Delsarte–Yudin and Cohn–Woo three-point bounds for 31 axes on ℝP⁶ with the inverse-cube repulsion 1/r³

N = 31 undirected axes in ℝ⁷ act as classical particles. Two at an angle θ have the distance r = sin θ. The energy E sums 1/r³ over all 465 pairs, and E₀ is its minimum.

Bounds are rounded outwards (lower ones down, upper ones up). The percentages that pairs and triples leave or close come from the printed bounds.

With t = cos²θ, a pair has f(t) = 1/(1 − t)^(3/2). The zonal polynomials of ℝP⁶ are P₁ = (7t − 1)/6, P₂ = (33t² − 18t + 1)/16, P₃ = (143t³ − 143t² + 33t − 1)/32, P₄ = (4199t⁴ − 6188t³ + 2730t² − 364t + 7)/384, … By the addition theorem, each structure factor S_k = 1 + (2/31) Σ_pairs P_k(t) is a sum of squares. For h = Σ c_k P_k,
E = 480.5 c₀ − 15.5 h(1) + Σ_pairs (f − h) + 15.5 Σ_(k≥1) c_k S_k,
so E₀ ≥ 480.5 c₀ − 15.5 h(1) if h ≤ f and c₁, c₂, … ≥ 0.

Where should h touch f? The uniform moments are ⟨t^j⟩ = 1/7, 1/21, 5/231, … If S₁ to S_m vanished, a particle's 30 partners would have Σ t^j = 31⟨t^j⟩ − 1 = 24/7, 10/21, −76/231, … up to j = m. Rule m, the Gauss or Radau quadrature for these sums, puts w partners at each root t of a polynomial. As f's derivatives are nonnegative, its Hermite interpolant there is an h ≤ f. Each has c_k ≥ 0, and proves E₀ ≥ 15.5 Σ w f. The last column is the rule's own 1 + Σ w P_(m+1)(t), which no real configuration can make negative. All entries are calculated from the unrounded t and w.
m | polynomial | t (w) | f(t) | lower bound | S_(m+1)
1 | 35t − 4 | 4/35 (30) | 1.200 | 557.84 | −0.17
2 | t(36t − 5) | 0 (5.31), 5/36 (24.69) | 1.000, 1.251 | 561.209 | 1.8
At m = 3, 99t² + 450t − 53 has a root outside (0, 1). Rule 2 has S₄ = 0.72, S₅ = 0.94, S₆ = 1.2, S₇ = 0.80, S₈ = 1.1, and nothing negative up to k = 14, so by duality those degrees add nothing.

For an explicit h of degree 2, round the nodes to 0, 0.15, 0.15 (doubled where h is tangent). Calculated unrounded and shown to 5 decimals, f's divided differences are
order 0: 1, 1.27606, 1.27606
order 1: 1.84041, 2.25187
order 2: 2.74309
h = 1 + 1.84041t + 2.74309t(t − 0.15)
= 1 + 1.42895t + 2.74309t²
= 1.33476 + 2.50729 P₁ + 1.32998 P₂.
Here f − h = t(t − 0.15)² f⁽³⁾(ξ)/6 ≥ 0, h(1) = 5.17203 and E₀ ≥ 561.18.

Could real particles follow rule 2? Call its shells A, B. The polynomials ℓ_a = Σ ℓ_ak P_k that are 1 on shell a and 0 on the others are −0.0286 − 6.1714 P₁, 1.0286 + 6.1714 P₁. Sums of their products would be uniform averages, so a pair in shell c, at t, would carry 31 Σ ℓ_ak ℓ_bk P_k(t)/n_k − ℓ_a(1)δ_bc − ℓ_b(1)δ_ac triangles with the other sides a and b, where n_k = 1, 27 counts harmonics. The table uses the unrounded t and ℓ.
ab on c | Gram determinant (best signs) | count
AA on A | 1 | 5.137
AB on A | 0.861 | −0.823
BB on A | 0.722 | 25.509
AA on B | 0.861 | −0.177
AB on B | 0.722 | 5.491
BB on B | 0.687 | 18.194
The count is negative for AB on A and AA on B.

For three distinct particles x, y, z let u = x·y, v = x·z, p = y·z − uv and q = (1 − u²)(1 − v²). The zonal polynomials of the azimuths about x become Q₀ = 1, Q₁ = p, Q₂ = (6p² − q)/5, Q₃ = (8p³ − 3pq)/5, Q₄ = (80p⁴ − 48p²q + 3q²)/35, Q₅ = (24p⁵ − 20p³q + 3pq²)/7, … Averaged over triples, for i, j of the parity of k, M_k[i, j] = 29⟨u^i v^j Q_k⟩ + ⟨u^(i+j) (1 − u²)^k⟩ is positive semidefinite, by the same addition theorem, and the Gram determinant requires q ≥ p². A semidefinite program adds this up to total degree D, and interval arithmetic verifies its bound (D = 24 lost precision and is left out).
D | moments | nearest shells t (w) with w > 0.06, uncertified | lower bound | seconds
8 | 14 | 0 (5.2), 0.11 (2.8), 0.14 (22) | 561.227 | 0.2
12 | 33 | 0.0004 (1.7), 0.01 (4.2), 0.13 (6), 0.14 (18.1) | 561.271 | 0.3
16 | 63 | 0 (4.6), 0.07 (2.6), 0.14 (22.8) | 561.275 | 2.2
20 | 107 | 0 (4.6), 0.07 (2.6), 0.14 (22.8) | no gain | 4.7

The best of 1000 numerical descents has, numerically, 4 kinds of site (18 + 9 + 3 + 1), with t from 0.008 to 0.247. Its verified energy gives 561.275 ≤ E₀ ≤ 562.112. Random positions average 684.8, so the correlation energy (the amount that the upper bound saves) is 122.7. Pairs alone leave 0.74% of the correlation energy. Triples close 2.0% of that at D = 8, 6.9% at D = 12, 7.3% at D = 16 and 7.3% at D = 20, leaving 0.68%.

At D = 12 the gain over pairs (uncertified) falls to 6% without M₁, 18% without M₂ and under 1% without M₃. It stays above 95% without any one of q ≥ p², M₀, M₄ and M₅. These tests don't cover the other constraints. At D = 16, S₁ to S₄ are 0, 0.00083, 1.8, 0.71 in the relaxed optimum (where 0 means under 10⁻⁴) and 0.00048, 0.028, 1.7, 0.70 in the trial. On the trial, the certificate's slack comes from penalized triangles (33%), M₄ (21%), M₃ (20%), M₂ (17%) and smaller terms (9%). No pair's slack can exceed the gap, so interval bounds on it show that a ground state has every r ≥ 0.4.